Closed-form bounds for a C₂₂H₁₆ hydrocarbon with four hexagons in the Hubbard model

The molecule is C₂₂H₁₆, with the SMILES C=CC=Cc1ccc2cc3c(ccc4ccccc43)cc2c1. Its 22 carbons, numbered in that order, have one π orbital each, and the 25 bonds are 1–2–…–19, 20–21–22, 5–22, 8–21, 10–19, 11–20 and 14–19. The Hamiltonian is H = −t Σ hᵢⱼ + U Σ nᵢ↑nᵢ↓, where hᵢⱼ = Σσ (c†ᵢσ cⱼσ + h.c.) hops along a bond. Here t = 1 and U = 6, so energies are in units of t.

We bracket E₀, the lowest energy of this finite lattice model with 22 π electrons, from the bond graph and its spectrum. Working figures are rounded, while bounds come from interval arithmetic.

Bounds are rounded outwards (lower ones down, upper ones up), and working figures to the nearest. Gaps and percentages come from the printed bounds, and a percentage after “at least” is rounded down.

The graph is bipartite, with the 11 atoms 1, 3, 5, 7, 9, 11, 13, 15, 17, 19 and 21 on one sublattice and 11 on the other, so by Lieb's theorem the ground state has spin 0. Its adjacency matrix A has no zero eigenvalues, and the eigenvalues are ±x, where y = x² solves y¹¹ − 25y¹⁰ + 265y⁹ − … − 49 = 0. So x = 2.4926, 2.2278, 1.8865, 1.6543, 1.4661, 1.3275, 1.2440, 1, 0.7850, 0.5527 and 0.3845. Dropping the repulsion gives E₀ ≥ −2Σx ≥ −30.042.

At half filling the repulsion equals 3Σ(nᵢ − 1)². Give each atom all of its repulsion and half of each hop. Its d neighbours act as one orbital with hopping √d/2, so that star's lowest energy is 1.5 − √(2.25 + d). With one of degree 1, 14 of degree 2 and seven of degree 3, E₀ ≥ −0.3028 − 14×0.5616 − 7×0.7913 = −13.7043.

Langer and Mattis's bound splits H − 33 by spin, into two copies of Tσ + 1.5Σsᵢ(nᵢσ − ½), where Tσ is one spin's hopping and sᵢ = 2nᵢ,−σ − 1 = ±1 is conserved. With s the diagonal matrix of those signs, each is at least −½tr√(A² + 2.25 − 1.5(As + sA)). Changing sign on one sublattice reverses only the last term, so by concavity it can be dropped:
E₀ ≥ 33 − tr√(A² + 2.25) ≈ 33 − 2(2.9091 + 2.6857 + 2.4102 + 2.2331 + 2.0975 + 2.0031 + 1.9487 + 1.8028 + 1.6930 + 1.5986 + 1.5485) = −12.8606, and the certified bound is E₀ ≥ −12.861.

For upper bounds, let the two spins fill the negative levels of −A with opposite staggered potentials ±Δ. At Δ = 2.6, with ω = √(x² + Δ²), each eigenvalue ±x contributes −x²/ω to the hopping energy and Δ/ω to the total staggered moment.

x | eigenvalues | ω | x²/ω | Δ/ω
2.4926 | 2 | 3.6018 | 1.7250 | 0.7219
2.2278 | 2 | 3.4239 | 1.4495 | 0.7594
1.8865 | 2 | 3.2123 | 1.1079 | 0.8094
1.6543 | 2 | 3.0817 | 0.8881 | 0.8437
1.4661 | 2 | 2.9849 | 0.7201 | 0.8711
1.3275 | 2 | 2.9193 | 0.6037 | 0.8906
1.2440 | 2 | 2.8823 | 0.5369 | 0.9021
1.0000 | 2 | 2.7857 | 0.3590 | 0.9333
0.7850 | 2 | 2.7159 | 0.2269 | 0.9573
0.5527 | 2 | 2.6581 | 0.1149 | 0.9781
0.3845 | 2 | 2.6283 | 0.0562 | 0.9892

The hopping energy is −15.5764, and the moment per atom is m = 0.87783. Each atom's double occupancy is (1 − mᵢ²)/4, and uneven moments only lower the total, so this spin-density wave's repulsion is at most 33(1 − m²) ≈ 7.5707, and E₀ ≤ −8.005. A self-consistent unrestricted determinant reaches −8.027, with |n↑ − n↓| = 0.94 (1), 0.89 (2, 3, 4, 6, 7, 9, 12, 13, 15, 16, 17, 18, 20, 22) and 0.84 (5, 8, 10, 11, 14, 19, 21) on the atoms in brackets.

A product of singlets puts the six-electron ground state on the hexagons {5, 6, 7, 8, 21, 22} and {14, 15, 16, 17, 18, 19} (at most −2.6485 each) and the two-electron one on 1–2, 3–4, 9–10, 11–20 and 12–13 (3 − √13 = −0.6056 each). The other eight bonds average to zero, so E₀ ≤ −8.324.

With the product of singlets, −12.861 ≤ E₀ ≤ −8.324, a gap of 55% of that state's binding energy from separate atoms. A matrix-product state of bond dimension 200 reaches −10.230, so at least 42% of that gap is on the upper side. Redoing the closed-form constructions at other U, with Δ retuned (to 0, the free determinant, for U ≤ 2), gives:

U | E₀ ≥ | ≤ spin-density wave | ≤ product of singlets | gap to the best of these
0.5 | −27.461 | −27.291 | −23.378 | 0.62%
1 | −25.200 | −24.541 | −21.009 | 2.7%
2 | −21.477 | −19.041 | −16.999 | 13%
4 | −16.257 | −11.485 | −11.479 | 42%
8 | −10.533 | −6.107 | −6.456 | 63%
16 | −5.925 | −3.106 | −3.351 | 77%